Bounds on ground-state correlations in the infinite-U Hubbard model on the honeycomb lattice with second-neighbour bonds at n = 1/3

Spin-½ electrons move on an infinite two-dimensional lattice with sites A and B in each cell, and the operators c are projected so that no site is doubly occupied. Each cell's bonds, with the far end's cell offset in brackets, are of two types:
  α (first neighbours): A–B, B–A(1,0), B–A(0,1), with t = −1
  β (second neighbours): A–A(1,0), B–B(1,0), A–A(0,1), B–B(0,1), A–A(1,−1), B–B(1,−1), with t = −0.5
Each site has nine bonds.

  H = −Σ_bonds t T_ij,

with T_ij = Σ_σ (c†_iσ c_jσ + h.c.) and n_i = n_i↑ + n_i↓. There are n = 1/3 electrons per site, or 2/3 per cell, and e is the ground-state energy per site. What can be proved about ⟨S(A00)·S(B00)⟩ and ⟨T(A00,B00)⟩, with S_i the spin at i, and about other local means, in any ground state averaged over the translations and point symmetries of H? Sites are named by position, so B10 is site B of cell (1,0).

Bounds and proved ranges are rounded outwards (lower ends down, upper ends up), and a tiny safety margin can shift even round values. Percentages and ratios come from the printed numbers.

Averaging also over spin rotations changes none of the means bounded here. The state's expectation values (moments) have the given density, and obey four more kinds of constraint. Minimizing and maximizing a mean over all symmetric moments that do so is a semidefinite program, whose dual certifies the range.

Positivity: ⟨O†O⟩ ≥ 0 for every O on one bond, and for all linear combinations of the following. Operators are taken from windows: those of radius 0 to 3, counted in bonds, around the sites A00 B00 A01 A10 hold 4, 19, 46 and 85 sites. The largest supplies c_i. That of radius 0 supplies S_i; n_i; c†_i c_j; c_i c_j; ñ_i c_j; S_i c_j; S_i S_j; ñ_i ñ_j c_k. Here a pair i, j is a bond; a triple i, j, k is any three connected sites; ñ_i = n_i − 2/3. Adjoints and all spin components are included. Positivity is also imposed for all O on the sites A01 B01 A10 B10 A11. These involve 714 moments and give e ≥ −0.6656.

Energy: a ground state lies below every trial state. Uncorrelated sites, filled at random, have energy 0. A Fermi sea with one fixed spin direction on each site (a net spin of 0.17 per site) gives e ≤ −0.6340. Separate strips holding 13/18 of the bonds, in matrix-product states of bond dimension 50, give e ≤ −0.5490. So the moments' energy is held below −0.6340.

Stationarity: ⟨[H, O]⟩ = 0 for every number-conserving O. A search among O of low degree gave two independent equations with no new moments.

Stability: the state is a ground state of H − μN for some chemical potential μ, so ⟨O†[H − μN, O]⟩ ≥ 0. This is imposed for linear combinations of one-site operators from the window of radius 0. Since μ is unknown, they have to conserve N. For Hermitian O it is the sum rule ⟨[O, [H, O]]⟩ ≥ 0:
  O = n(A00) gives −3⟨T(A00,B00)⟩ − 3⟨T(A00,A01)⟩ ≥ 0.

The table has the proved ranges as constraints are added, and then as some are weakened again.
constraints | ⟨S(A00)·S(B00)⟩ | ⟨T(A00,B00)⟩ | seconds
single bonds and energy | −0.251 to 0.084 | −0.667 to 0.245 | <0.1
positivity and energy | −0.069 to 0.044 | −0.313 to −0.159 | 9
+ stationarity | −0.069 to 0.044 | −0.313 to −0.159 | 9
+ stability | −0.069 to 0.044 | −0.313 to −0.159 | 9
no energy ceiling | −0.139 to 0.084 | −0.499 to 0.136 | 8
no energy ceiling and no stability | −0.139 to 0.084 | −0.500 to 0.500 | 8
For ⟨S(A00)·S(B00)⟩, stationarity leaves the range as it is. With no ceiling it is 2.0 times as wide. For ⟨T(A00,B00)⟩, stationarity leaves the range as it is. With no ceiling it is 4.1 times as wide, and there stability cuts 37% of the range.

With all constraints, the proved ranges are these, beside uncertified values.
mean | bonds apart | proved range | best trial state
⟨T(A00,B00)⟩ | 1 | −0.313 to −0.159 | −0.255
⟨T(A00,A01)⟩ | 1 | −0.264 to −0.110 | −0.168
⟨S(A00)·S(B00)⟩ | 1 | −0.069 to 0.044 | 0.024
⟨S(A00)·S(A01)⟩ | 1 | −0.083 to 0.049 | 0.026
⟨n(A00) n(A01)⟩ | 1 | 0.027 to 0.199 | 0.104
⟨n(A00) n(B00)⟩ | 1 | 0.014 to 0.179 | 0.095

The sign of the spin correlation is left open for ⟨S(A00)·S(B00)⟩ and ⟨S(A00)·S(A01)⟩. The energy itself is known to 5.0% of the 0.6340 gained over the uncorrelated sites: −0.6656 ≤ e ≤ −0.6340.